Stretching zero-point energy of 1,1-dichlorodisilane

Consider the 7 bonds of 1,1-dichlorodisilane (SMILES [SiH3][SiH](Cl)Cl), leaving out all other motion: 1 and 2 are Si–Cl (2.082 Å, a = 1.51 Å⁻¹); 3 is Si–Si (2.349 Å, a = 1.21 Å⁻¹); 4 is Si–H (1.486 Å, a = 1.5 Å⁻¹); 5 is Si–H (1.490 Å, a = 1.46 Å⁻¹); 6 and 7 are Si–H (1.492 Å, a = 1.47 Å⁻¹). With Δrᵢ a bond's extension and aᵢ its Morse parameter, let xᵢ = aᵢΔrᵢ ∈ ℝ, pᵢ = −i∂/∂xᵢ and yᵢ = 1 − exp(−xᵢ). Wilson's kinetic matrix and B3LYP/def2-SVP force constants, rounded and without couplings under 0.4%, give symmetric matrices g and f. In cm⁻¹, H = p·gp + y·fy, with

p·gp = 2.47(p₁² + p₂²) + 1.76p₃² + 39p₄² + 36.9p₅² + 37.4(p₆² + p₇²) − 0.92p₁p₂ − 0.7(p₁p₃ + p₂p₃) − 0.82(p₁p₄ + p₂p₄) − 0.93p₃p₄ − 0.67p₃p₅ − 0.72(p₃p₆ + p₃p₇) − 0.88(p₅p₆ + p₅p₇) − 0.87p₆p₇,
y·fy = 30800(y₁² + y₂²) + 29000y₃² + 32300y₄² + 34000y₅² + 33300(y₆² + y₇²) + 2900y₁y₂ + 1100(y₁y₃ + y₂y₃) + 640(y₁y₄ + y₂y₄) + 380(y₁y₅ + y₂y₅) + 370(y₁y₇ + y₂y₆) + 350y₃y₄ + 390y₃y₅ + 500(y₃y₆ + y₃y₇ + y₆y₇) + 480(y₅y₆ + y₅y₇).

Bound its lowest eigenvalue E. All claims are about this model, not about experiment.

Bounds, including any figure marked "at least", are rounded outwards (lower ones down, upper ones up); within lower bounds, ε and d·η/2 are rounded up, and the bonds' energies down. The percentages below come from the printed numbers.

Uncoupled, each bond would be a Morse oscillator with energy √(gᵢᵢfᵢᵢ) − gᵢᵢ/4, in all 2·275.201 + 225.480 + 1112.614 + 1110.864 + 2·1106.634 = 5212.628. Since |2gᵢⱼpᵢpⱼ| ≤ ε(gᵢᵢpᵢ² + gⱼⱼpⱼ²) for ε = |gᵢⱼ|/√(gᵢᵢgⱼⱼ), and likewise for f, paying for the cross terms leaves the shares (0.603, 0.603, 0.475, 0.859, 0.934, 0.931, 0.931) of the gᵢᵢ and (0.91, 0.91, 0.931, 0.972, 0.965, 0.969, 0.969) of the fᵢᵢ. So E ≥ 2·203.94 + 150.02 + 1017.18 + 1054.76 + 2·1051.26 = 4732.36, and with one quantum in bond 3 the next level is at least 5031.17.

Completing a square with any vector field F(x) gives p·gp ≥ div F − F·g⁻¹F. Take F = N(y − η) for a matrix N with diagonal d, so that div F = Σdᵢ(1 − yᵢ), and put η = f⁻¹d/2. What remains is a quadratic form, and

E ≥ tr N − d·η/2 whenever f − Nᵀg⁻¹N ⪰ 0.

For N = diag(219.5, 219.5, 142.9, 1081.9, 1104.4, 1098.6, 1098.6) that matrix has the pivots 9610, 8470, 13700, 945, 748, 576, 7.60, and E ≥ 4965.4 − 36.47. The choice N = √(gf) makes the matrix vanish. Its trace is half the sum of the harmonic frequencies 408.1, 539.3, 586.5, 2223.4, 2236.5, 2243.5, 2244.5, which before their rounding is at least 5240.851. It has d = (272.42, 272.42, 222.21, 1122.18, 1119.95, 1115.84, 1115.84) and η = (0.00381, 0.00381, 0.00319, 0.0173, 0.0162, 0.0165, 0.0165), whose unrounded values give d·η/2 ≤ 38.522.

From above, take the product of exp(−bᵢ(1 − mᵢ)xᵢ + bᵢyᵢ), with b = (111.7, 111.7, 128.4, 28.78, 30.35, 29.84, 29.84) and means ⟨y⟩ = m = (0.00386, 0.00386, 0.00325, 0.0173, 0.0162, 0.0165, 0.0165). Its energy is 2587.45 (kinetic) + 2587.28 (variances) + 38.68 (m·fm). Ritz's method multiplies it by polynomials in y. Each distance below is to the best opposite bound, 5202.329 or 5202.350, relative to the anharmonic correction 38.522.

method | bound | distance | time
N diagonal | ≥ 4928.93 | 710% | 30 ms
N on bonds that meet (31 entries) | ≥ 5197.3 | 13% | 50 ms
N full (49 entries) | ≥ 5202.329 | 0.055% | 20 ms
degree 0 (1 function) | ≤ 5213.5 | 29% | 50 ms
degree 2 (36 functions) | ≤ 5202.65 | 0.83% | 50 ms
degree 4 (330 functions) | ≤ 5202.359 | 0.078% | 60 ms
degree 6 (1716 functions) | ≤ 5202.351 | 0.057% | 100 ms
degree 8 (6435 functions) | ≤ 5202.350 | 0.055% | 300 ms

Temple's inequality cannot start, since 5031.17 is 171 below the trial energy. So 5202.329 ≤ E ≤ 5202.350 for 1,1-dichlorodisilane, and the uncoupled value is too high by at least 10.

Forcing some entries of N to zero, and maximizing its trace again, shows what the 5 kinds of pair with the largest |NᵢⱼNⱼᵢ| are worth; the loss is the fall in the lower bound. Couplings are relative to the geometric mean of the diagonal, and the correlation of the y's is the Ritz state's.

pairs | bonds | in g | in f | correlation | loss
(1,2) | Si–Cl, Si–Cl | −0.186 | 0.047 | −0.121 | 41
(1,3) (2,3) | Si–Cl, Si–Si | −0.168 | 0.018 | −0.098 | 58
(3,4) | Si–Si, Si–H | −0.056 | 0.006 | −0.023 | 23
(3,5) | Si–Si, Si–H | −0.042 | 0.006 | −0.018 | 14
(3,6) (3,7) | Si–Si, Si–H | −0.044 | 0.008 | −0.020 | 23

For other masses, recalculate the full N, and the Ritz value at degree 8 with b and m adapted to the new g. A deuteron on bond 4 makes g₄₄ = 20.2 and 4891.575 ≤ E ≤ 4891.597. A deuteron on bond 5 makes g₅₅ = 19.09 and 4892.023 ≤ E ≤ 4892.044. A deuteron on bond 6 makes g₆₆ = 19.34 and 4893.037 ≤ E ≤ 4893.058. In this model deuterium therefore prefers bond 4 (Si–H), by at least 0.42 cm⁻¹.

Gaps and ratios use the printed bounds unless stated. Intermediate decimals and uncertified values are each rounded from full precision. The final lower bound is that of the full N, kept to eight decimals.